Sobolev-type inequalities for a quadratic-plus-quartic potential in five dimensions

(a) A particle in five dimensions has H = −∇² + V with V = r⁴/4 + 4r² (ħ²/2m = 1). E₀ is its lowest energy with angular momentum ℓ = 1. Bound E₀ from below by integrals over the classically allowed region.
(b) As in (a), with ℓ = 3.

Bounds are rounded outwards (lower ones down, upper ones up), and integrals are rounded up. Gaps and percentages come from the rounded numbers as printed.

(a) Writing ψ = rYf(r), with Y a spherical harmonic, makes f a radial function in 7 dimensions, with ∇²f = f″ + 6f′/r and weight r⁶.

On the line, a well −v binds with energy at most κ², where κ^(2p − 1) = Cₚ∫vᵖ, C₁ = 1/2, C₂ = 3/16 and C₃ = 5/36 (Keller's sharp form of Sobolev's inequality). In the variable ln r, H ≥ μ says that the well r²(μ − V) binds with κ ≤ 5/2. V increases, so for μ = V(R) it is enough that Cₚ∫r^(2p − 1)(μ − V)ᵖ dr over (0, R) is at most (5/2)^(2p − 1).

With r = Rs, μ − V = a(1 − s⁴) + b(1 − s²), where a = R⁴/4 and b = 4R². Let Iₚ = ∫r^(2p − 1)(μ − V)ᵖ over (0, R).

I₁ = R²(a/3 + b/4) = R⁶/12 + R⁴. At R = 1.4, with each term rounded up, that is at most 0.628 + 3.842 = 4.47, within the allowed 5, so E₀ ≥ (1/4)·1.4⁴ + 4·1.4² = 22001/2500 > 8.800.

I₂ = R⁴(a²/12 + 7ab/60 + b²/24) = R¹²/192 + 7R¹⁰/60 + 2R⁸/3. At R = 1.72, with each term rounded up, that is at most 3.5 + 26.44 + 51.07 = 81.01, within the allowed 250/3, so E₀ ≥ (1/4)·1.72⁴ + 4·1.72² > 14.021.

I₃ = R⁶(8a³/315 + 29a²b/560 + ab²/28 + b³/120) = R¹⁸/2520 + 29R¹⁶/2240 + R¹⁴/7 + 8R¹²/15. At R = 1.71, with each term rounded up, that is at most 6.3 + 69.2 + 261.2 + 333.4 = 670.1, within the allowed 5625/8, so E₀ ≥ (1/4)·1.71⁴ + 4·1.71² > 13.833.

Upper bound. The mean energy of any trial state is at least E₀. The state f = e^(−ar²/2) has ⟨rⁿ⁺²⟩/⟨rⁿ⟩ = (n + 7)/(2a), and kinetic energy 7a/2. So ⟨H⟩ = 7a/2 + 63/(16a²) + 14/a, which has a minimum near a = 2.24, and a = 9/4 gives E₀ ≤ 63/8 + 7/9 + 56/9 = 119/8 = 14.875.

So 14.021 ≤ E₀ ≤ 14.875, a gap of 5.7% of the height above the bottom of the well. Numerically (uncertified) E₀ ≈ 14.8706. On the same scale the lower bounds 8.800, 14.021 and 13.833 miss it by 41%, 5.7% and 7.0%, and the upper by 0.030%.

(b) Writing ψ = r³Yf(r), with Y a spherical harmonic, makes f a radial function in 11 dimensions, with ∇²f = f″ + 10f′/r and weight r¹⁰.

In the variable ln r, H ≥ μ says that the well r²(μ − V) binds with κ ≤ 9/2. V increases, so for μ = V(R) it is enough that Cₚ∫r^(2p − 1)(μ − V)ᵖ dr over (0, R) is at most (9/2)^(2p − 1).

With r = Rs, μ − V = a(1 − s⁴) + b(1 − s²), where a = R⁴/4 and b = 4R².

I₁ = R²(a/3 + b/4) = R⁶/12 + R⁴. At R = 1.6, with each term rounded up, that is at most 1.399 + 6.554 = 7.953, within the allowed 9, so E₀ ≥ (1/4)·1.6⁴ + 4·1.6² = 7424/625 > 11.878.

I₂ = R⁴(a²/12 + 7ab/60 + b²/24) = R¹²/192 + 7R¹⁰/60 + 2R⁸/3. At R = 2.09, with each term rounded up, that is at most 36.2 + 185.6 + 242.8 = 464.6, within the allowed 486, so E₀ ≥ (1/4)·2.09⁴ + 4·2.09² > 22.242.

I₃ = R⁶(8a³/315 + 29a²b/560 + ab²/28 + b³/120) = R¹⁸/2520 + 29R¹⁶/2240 + R¹⁴/7 + 8R¹²/15. At R = 2.13, with each term rounded up, that is at most 324 + 2324 + 5653 + 4652 = 12953, within the allowed 531441/40, so E₀ ≥ (1/4)·2.13⁴ + 4·2.13² > 23.293.

Upper bound. The state f = e^(−ar²/2) has ⟨rⁿ⁺²⟩/⟨rⁿ⟩ = (n + 11)/(2a), and kinetic energy 11a/2. So ⟨H⟩ = 11a/2 + 143/(16a²) + 22/a, which has a minimum near a = 2.32, and a = 7/3 gives E₀ ≤ 77/6 + 1287/784 + 66/7 = 56221/2352 < 23.904.

So 23.293 ≤ E₀ ≤ 23.904, a gap of 2.6% of the height above the bottom of the well. Numerically (uncertified) E₀ ≈ 23.8956. On the same scale the lower bounds 11.878, 22.242 and 23.293 miss it by 50%, 6.9% and 2.5%, and the upper by 0.035%.